Kerr modes with pair hopping on a star with four arms

The a are boson annihilation operators, with no limit on the numbers n = a†a. Enclose the lowest eigenvalue E₀ of
  (a) H = 2a₁†a₁ − 8a₂†a₂ − 8a₃†a₃ − 8a₄†a₄ − 8a₅†a₅ + 5a₁†²a₁² + 5a₂†²a₂² + 5a₃†²a₃² + 5a₄†²a₄² + 5a₅†²a₅² − (2a₁² + 8a₂² + 8a₃² + 8a₄² + 8a₅² + a₂†²a₁² + a₃†²a₁² + a₄†²a₁² + a₅†²a₁² + h.c.)
  (b) H = a₁†a₁ − 2a₂†a₂ − 2a₃†a₃ − 2a₄†a₄ − 2a₅†a₅ + 10a₁†²a₁² + 9a₂†²a₂² + 9a₃†²a₃² + 9a₄†²a₄² + 9a₅†²a₅² − (2a₁² + 12a₂² + 12a₃² + 12a₄² + 12a₅² + 2a₂†²a₁² + 2a₃†²a₁² + 2a₄†²a₁² + 2a₅†²a₁² + h.c.)
  (c) H = a₁†a₁ + a₂†a₂ + a₃†a₃ + a₄†a₄ + a₅†a₅ + 5a₁†²a₁² + 7a₂†²a₂² + 7a₃†²a₃² + 7a₄†²a₄² + 7a₅†²a₅² − (12a₁² + 6a₂² + 6a₃² + 6a₄² + 6a₅² + a₂†²a₁² + a₃†²a₁² + a₄†²a₁² + a₅†²a₁² + h.c.)

Bounds are rounded outwards (lower ones down, upper ones up). Percentages come from the rounded numbers as printed.

(a) With |A|² = A†A, put each term that changes the n's into a square:
  |a₁² − a₂²|² = a₁†²a₁² + a₂†²a₂² − (a₂†²a₁² + h.c.)
  (1/20)|5a₁² − 4a₃²|² = (5/4)a₁†²a₁² + (4/5)a₃†²a₃² − (a₃†²a₁² + h.c.)
  (1/20)|5a₁² − 4a₄²|² = (5/4)a₁†²a₁² + (4/5)a₄†²a₄² − (a₄†²a₁² + h.c.)
  |a₁² − a₅²|² = a₁†²a₁² + a₅†²a₅² − (a₅†²a₁² + h.c.)
  (1/2)|−4 + a₁²|² = 8 + (1/2)a₁†²a₁² − (2a₁² + h.c.)
  (8/3)|−3 + a₂²|² = 24 + (8/3)a₂†²a₂² − (8a₂² + h.c.)
  (8/3)|−3 + a₃²|² = 24 + (8/3)a₃†²a₃² − (8a₃² + h.c.)
  (8/3)|−3 + a₄²|² = 24 + (8/3)a₄†²a₄² − (8a₄² + h.c.)
  (8/3)|−3 + a₅²|² = 24 + (8/3)a₅†²a₅² − (8a₅² + h.c.)
Since a†²a² = n(n − 1), what is left is −104 and a function of each whole number n:
  2n₁ ≥ 0, at n₁ = 0
  (4/3)n₂(n₂ − 1) − 8n₂ ≥ −16, at n₂ = 3
  (23/15)n₃(n₃ − 1) − 8n₃ ≥ −74/5, at n₃ = 3
  (23/15)n₄(n₄ − 1) − 8n₄ ≥ −74/5, at n₄ = 3
  (4/3)n₅(n₅ − 1) − 8n₅ ≥ −16, at n₅ = 3
The squares are nonnegative, so adding all this gives E₀ ≥ −828/5 = −165.6.

For an upper bound, take coherent states with α = (1.6, 1.8, 1.8, 1.8, 1.8), which replace each a and a† by its α. Then ⟨H⟩ = 2·2.56 − 8·3.24 − 8·3.24 − 8·3.24 − 8·3.24 + 5·6.5536 + 5·10.4976 + 5·10.4976 + 5·10.4976 + 5·10.4976 − 4·2.56 − 16·3.24 − 16·3.24 − 16·3.24 − 16·3.24 − 2·8.2944 − 2·8.2944 − 2·8.2944 − 2·8.2944 = −139.7952.

Hence −165.6 ≤ E₀ ≤ −139.7952, a gap of 18% of the trial energy's depth below the vacuum (at 0).

(b) Take
  (1/10)|4a₁² − 5a₂²|² = (8/5)a₁†²a₁² + (5/2)a₂†²a₂² − (2a₂†²a₁² + h.c.)
  2|a₁² − a₃²|² = 2a₁†²a₁² + 2a₃†²a₃² − (2a₃†²a₁² + h.c.)
  (1/6)|4a₁² − 3a₄²|² = (8/3)a₁†²a₁² + (3/2)a₄†²a₄² − (2a₄†²a₁² + h.c.)
  (1/10)|5a₁² − 4a₅²|² = (5/2)a₁†²a₁² + (8/5)a₅†²a₅² − (2a₅†²a₁² + h.c.)
  (2/15)|−5 + 3a₁²|² = 10/3 + (6/5)a₁†²a₁² − (2a₁² + h.c.)
  6|−2 + a₂²|² = 24 + 6a₂†²a₂² − (12a₂² + h.c.)
  6|−2 + a₃²|² = 24 + 6a₃†²a₃² − (12a₃² + h.c.)
  (3/7)|−7 + 4a₄²|² = 21 + (48/7)a₄†²a₄² − (12a₄² + h.c.)
  (3/7)|−7 + 4a₅²|² = 21 + (48/7)a₅†²a₅² − (12a₅² + h.c.)
What is left is −280/3 and
  (1/30)n₁(n₁ − 1) + n₁ ≥ 0, at n₁ = 0
  (1/2)n₂(n₂ − 1) − 2n₂ ≥ −3, at n₂ = 2
  n₃(n₃ − 1) − 2n₃ ≥ −2, at n₃ = 1
  (9/14)n₄(n₄ − 1) − 2n₄ ≥ −19/7, at n₄ = 2
  (19/35)n₅(n₅ − 1) − 2n₅ ≥ −102/35, at n₅ = 2
So E₀ ≥ −103.9620.

For an upper bound, take coherent states with α = (1.2, 1.4, 1.4, 1.4, 1.4). Then ⟨H⟩ = 1.44 − 2·1.96 − 2·1.96 − 2·1.96 − 2·1.96 + 10·2.0736 + 9·3.8416 + 9·3.8416 + 9·3.8416 + 9·3.8416 − 4·1.44 − 24·1.96 − 24·1.96 − 24·1.96 − 24·1.96 − 4·2.8224 − 4·2.8224 − 4·2.8224 − 4·2.8224 = −94.2848.

Hence −103.9620 ≤ E₀ ≤ −94.2848, a gap of 10% of the trial energy's depth below the vacuum (at 0).

(c) Take
  (1/2)|a₁² − 2a₂²|² = (1/2)a₁†²a₁² + 2a₂†²a₂² − (a₂†²a₁² + h.c.)
  (1/2)|a₁² − 2a₃²|² = (1/2)a₁†²a₁² + 2a₃†²a₃² − (a₃†²a₁² + h.c.)
  (1/2)|a₁² − 2a₄²|² = (1/2)a₁†²a₁² + 2a₄†²a₄² − (a₄†²a₁² + h.c.)
  (1/2)|a₁² − 2a₅²|² = (1/2)a₁†²a₁² + 2a₅†²a₅² − (a₅†²a₁² + h.c.)
  3|−4 + a₁²|² = 48 + 3a₁†²a₁² − (12a₁² + h.c.)
  (3/10)|−5 + 4a₂²|² = 15/2 + (24/5)a₂†²a₂² − (6a₂² + h.c.)
  (3/10)|−5 + 4a₃²|² = 15/2 + (24/5)a₃†²a₃² − (6a₃² + h.c.)
  (3/10)|−5 + 4a₄²|² = 15/2 + (24/5)a₄†²a₄² − (6a₄² + h.c.)
  (3/10)|−5 + 4a₅²|² = 15/2 + (24/5)a₅†²a₅² − (6a₅² + h.c.)
What is left is −78 and
  n₁ ≥ 0, at n₁ = 0
  (1/5)n₂(n₂ − 1) + n₂ ≥ 0, at n₂ = 0
  (1/5)n₃(n₃ − 1) + n₃ ≥ 0, at n₃ = 0
  (1/5)n₄(n₄ − 1) + n₄ ≥ 0, at n₄ = 0
  (1/5)n₅(n₅ − 1) + n₅ ≥ 0, at n₅ = 0
So E₀ ≥ −78.

For an upper bound, take coherent states with α = (1.8, 1.2, 1.2, 1.2, 1.2). Then ⟨H⟩ = 3.24 + 1.44 + 1.44 + 1.44 + 1.44 + 5·10.4976 + 7·2.0736 + 7·2.0736 + 7·2.0736 + 7·2.0736 − 24·3.24 − 12·1.44 − 12·1.44 − 12·1.44 − 12·1.44 − 2·4.6656 − 2·4.6656 − 2·4.6656 − 2·4.6656 = −64.656.

Hence −78 ≤ E₀ ≤ −64.656, a gap of 21% of the trial energy's depth below the vacuum (at 0).